Closed-form bounds for ovalene in the Hubbard model

The molecule is C₃₂H₁₄, with the SMILES c1cc2ccc3cc4ccc5ccc6ccc7cc8ccc1c1c2c3c2c4c5c6c7c2c81. Its 32 carbons, numbered in that order, have one π orbital each, and the 41 bonds are 1–2–…–32, 1–22, 3–24, 6–25, 8–27, 11–28, 14–29, 17–30, 19–32, 23–32 and 26–31. The Hamiltonian is H = −t Σ hᵢⱼ + U Σ nᵢ↑nᵢ↓, where hᵢⱼ = Σσ (c†ᵢσ cⱼσ + h.c.) hops along a bond. Here t = 1 and U = 2, so energies are in units of t.

We bracket E₀, the lowest energy of this finite lattice model with 32 π electrons, from the bond graph and its spectrum. Working figures are rounded, while bounds come from interval arithmetic.

Bounds are rounded outwards (lower ones down, upper ones up), and working figures to the nearest. Gaps and percentages come from the printed bounds.

The graph is bipartite, with the 16 atoms 1, 3, 5, 7, 9, 11, 13, 15, 17, 19, 21, 23, 25, 27, 29 and 31 on one sublattice and 16 on the other, so by Lieb's theorem the ground state has spin 0. Its adjacency matrix A has no zero eigenvalues, and the eigenvalues are ±x, where y = x² solves y¹⁶ − 41y¹⁵ + 752y¹⁴ − … + 2500 = 0. So x = 2.74102, 2.43476, 2.30355, 2, 1.95063, 1.69712, 1.51627, 1.49645, 1.30580, 1.14238, 1.12641, 1, 0.82415, 0.76905, 0.60523 and 0.33588. Dropping the repulsion gives E₀ ≥ −2Σx ≥ −46.498.

At half filling the repulsion equals Σ(nᵢ − 1)². Give each atom all of its repulsion and half of each hop. Its d neighbours act as one orbital with hopping √d/2, so that star's lowest energy is 0.5 − √(0.25 + d). With 14 of degree 2 and 18 of degree 3, E₀ ≥ −14×1.0000 − 18×1.3028 = −37.4504.

Langer and Mattis's bound splits H − 16 by spin, into two copies of Tσ + 0.5Σsᵢ(nᵢσ − ½), where Tσ is one spin's hopping and sᵢ = 2nᵢ,−σ − 1 = ±1 is conserved. With s the diagonal matrix of those signs, each is at least −½tr√(A² + 0.25 − 0.5(As + sA)). Changing sign on one sublattice reverses only the last term, so by concavity it can be dropped:
E₀ ≥ 16 − tr√(A² + 0.25) ≈ 16 − 2(2.7863 + 2.4856 + 2.3572 + 2.0616 + 2.0137 + 1.7692 + 1.5966 + 1.5778 + 1.3983 + 1.2470 + 1.2324 + 1.1180 + 0.9640 + 0.9173 + 0.7850 + 0.6023) = −33.8246, and the certified bound is E₀ ≥ −33.825.

From above, the free determinant has double occupancy 1/4 on each atom, so E₀ ≤ 16 − 2Σx ≤ −30.497.

The free determinant Φ can also be mixed with Σ(nᵢ↑ − ½)(nᵢ↓ − ½)Φ. Φ's bond orders pᵢⱼ = (sign A)ᵢⱼ are 0.726 (1–2), 0.556 (1–22), 0.519 (3–4), 0.535 (3–24), 0.764 (4–5), 0.511 (5–6), 0.604 (6–7), 0.508 (6–25), 0.521 (23–24), 0.526 (23–32), 0.541 (25–26) and 0.497 (26–31) up to symmetry. Before rounding, they have Σp⁴ = 4.940 over all pairs and Σp³ = 7.971 over bonds. By Wick's theorem the new state has norm² v = (32 + 2×4.940)/16 = 2.618, and lies (46.497 + 2×7.971)/(4v) = 5.962 above Φ. This two-state mixture has about −30.497 + 2.981 − √(2.981² + 4v), and gives E₀ ≤ −31.915.

With the two-state mixture, −33.825 ≤ E₀ ≤ −31.915, a gap of 6.0% of that state's binding energy from separate atoms. Redoing the closed-form constructions at other U gives:

U | E₀ ≥ | ≤ free determinant | ≤ two-state mixture | gap to the best of these
0.25 | −44.556 | −44.497 | −44.524 | 0.072%
0.5 | −42.727 | −42.497 | −42.605 | 0.29%
1 | −39.392 | −38.497 | −38.908 | 1.2%
3 | −29.418 | −22.497 | −25.211 | 17%
4 | −25.880 | −14.497 | −18.641 | 39%